Extended Bose–Hubbard model on the edge-centred honeycomb lattice at filling 1/2

Each site of the infinite edge-centred honeycomb lattice (A sites at the corners of hexagons and B sites on their edges) holds any number of bosons, n = b†b. An A site (2/5 of all) has 3 neighbours, and a B site has 2 neighbours.
H = −Σ_⟨ij⟩ K_ij + 3 Σ_⟨ij⟩ n_i n_j + Σ u_i, with K_ij = b_i†b_j + h.c. and u = 4n(n − 1).
Bound e, the lowest energy per site at mean density ⟨n⟩ = 1/2.

Bounds and percentage ranges are rounded outwards (lower ends down, upper ends up). Gaps and other percentages come from the printed numbers.

Anderson's bound writes H as a sum of overlapping cluster Hamiltonians h, each at least its lowest level. Single bonds need no chemical potential here. Each h conserves N = Σ n, so small N can be diagonalized (levels at or near the minimum are rounded down, to certified floors). For the tail of large N, h is bounded by a sum of one-site floors, since ±K_ij ≤ n_i + n_j, and n_i n_j ≥ 0.
A bond, from A to B, has h = −K₁₂ + 3n₁n₂ + (1/3)u₁ + ½u₂. On |0, 2⟩, |1, 1⟩, |2, 0⟩ it is [4, −√2, 0; −√2, 3, −√2; 0, −√2, 8/3]. For N = 0…2 the lowest levels are 0, −1.0001, 1.067. For whole n the floor is (4/3)n² − (7/3)n ≥ 2n − 10/3 on A and 2n² − 3n ≥ 2n − 3 on B, so h ≥ 2N − 19/3, which is at least −0.3334 from N = 3 on. So e ≥ 1.2 × (−1.0001) ≥ −1.201.

For the star of bonds around an A site, let h be u − 1.69n at the centre, plus the mean of 1.5u − 2.535n − 3K + 9n n_centre over its 3 neighbours. For N = 0…7 the lowest levels are 0, −3.05, −3.2398, −3.2406, −0.863, 2.508, 6.231, 12.797. For whole n the floor is 4n² − 8.69n ≥ 5n − 11.38 on the centre and 2n² − 3.845n ≥ 5n − 9.69 on each of 3 tips, so h ≥ 5N − 40.45, which is at least −0.45 from N = 8 on. The stars add up to H with u replaced by u − 1.69n, so e ≥ 0.845 + 0.4 × (−3.2406) ≥ −0.452.

Trial states bound e from above. The best Gutzwiller product of one-site states that was found has probabilities P(0), P(1), … ≈ 0.948, 0.052, <0.001, … with |⟨b⟩| = 0.23 on A, and 0.207, 0.787, 0.006, <0.001, … with |⟨b⟩| = 0.50 on B. From its unrounded amplitudes, on-site energy 0.029, neighbours' interaction 0.152 and hopping −0.274 give e ≤ −0.093. Products of clusters of 2 and 1 sites, holding 1/3 of the bonds, give −0.168. Those of 4 and 2 sites, holding 7/12 of the bonds, give −0.241.

In the table, a cluster's bonds first have equal weights within a class, each with its share of its ends. Then each u, n, K_ij and n_i n_j gets its own weight. The chemical potential is optimized for every entry. Sectors up to the listed N (lower for a row's smaller clusters) are certified one by one, on symmetric states, which hold the lowest level by Perron–Frobenius. A double star is a bond and every bond that touches it. A ball of radius 2 has the sites within two steps of one, and their bonds. Gaps from the reweighted bounds to −0.241 are relative to T = 0.513, the size of the hopping energy in the cluster product.
clusters | sites | N ≤ | states in the largest sector | e ≥ (equal) | e ≥ (reweighted) | gap | seconds
bonds | 2 | 24 | 25 | −1.201 | −1.201 | 187% | 0.2
stars | 4, 3 | 8 | 41 | −0.569 | −0.452 | 41% | 0.4
double stars | 5 | 15 | 2160 | −0.538 | −0.437 | 38% | 3
balls of radius 2 | 7, 7 | 15 | 9651 | −0.526 | −0.409 | 33% | 9

Once averaged over the lattice's symmetries, a state has the same ⟨n⟩, ⟨u⟩ and ⟨K⟩ throughout each class, and reweighting exploits that. The optimum of the equally weighted balls of radius 2 has these uncertified averages (leaving out a cluster whose bonds' best weights are nearly 0, where any missing share lies):
part | averages | its best share of the class's u or K
α: 1 B site of degree 2 | ⟨n⟩ = 0.60, ⟨u⟩ = 0.06 | 0.51
β: 2 A sites of degree 3 | ⟨n⟩ = 0.31, ⟨u⟩ = 0.16 | 0.99
γ: 4 B sites of degree 1 | ⟨n⟩ = 0.67, ⟨u⟩ = 0.06 | 0.48
2 bonds α–β | ⟨K⟩ = 0.64 | 0.51
4 bonds β–γ | ⟨K⟩ = 0.76 | 0.48
After reweighting, ⟨u⟩ = 0.05 on B sites, ⟨u⟩ = 0.14 on A sites and ⟨K⟩ = 0.69 on bonds. Leaving the weights of n, of u or of the bonds unoptimized gives −0.420, −0.429 or −0.507. With all weights free, also making equivalent sites agree on every P(n) up to n = 4 adds nothing visible. Thus −0.409 ≤ e ≤ −0.241, and the Gutzwiller bound is too high by 28% to 62% of T.

With the hopping scaled by s, using reweighted double stars:
s | e ≥ | Gutzwiller e ≤ | its largest |⟨b⟩|
1/4 | −0.062 | −0.004 | 0.38
1/2 | −0.149 | −0.017 | 0.39
3/4 | −0.265 | −0.044 | 0.43
5/4 | −0.672 | −0.199 | 0.63
3/2 | −0.929 | −0.399 | 0.67
2 | −1.476 | −0.910 | 0.67
As e is concave in s, the true hopping energy at s = 1 is at least (−1.476 + 0.241)/1 = −1.235 and at most (−0.241 + 0.062)/0.75 < −0.238.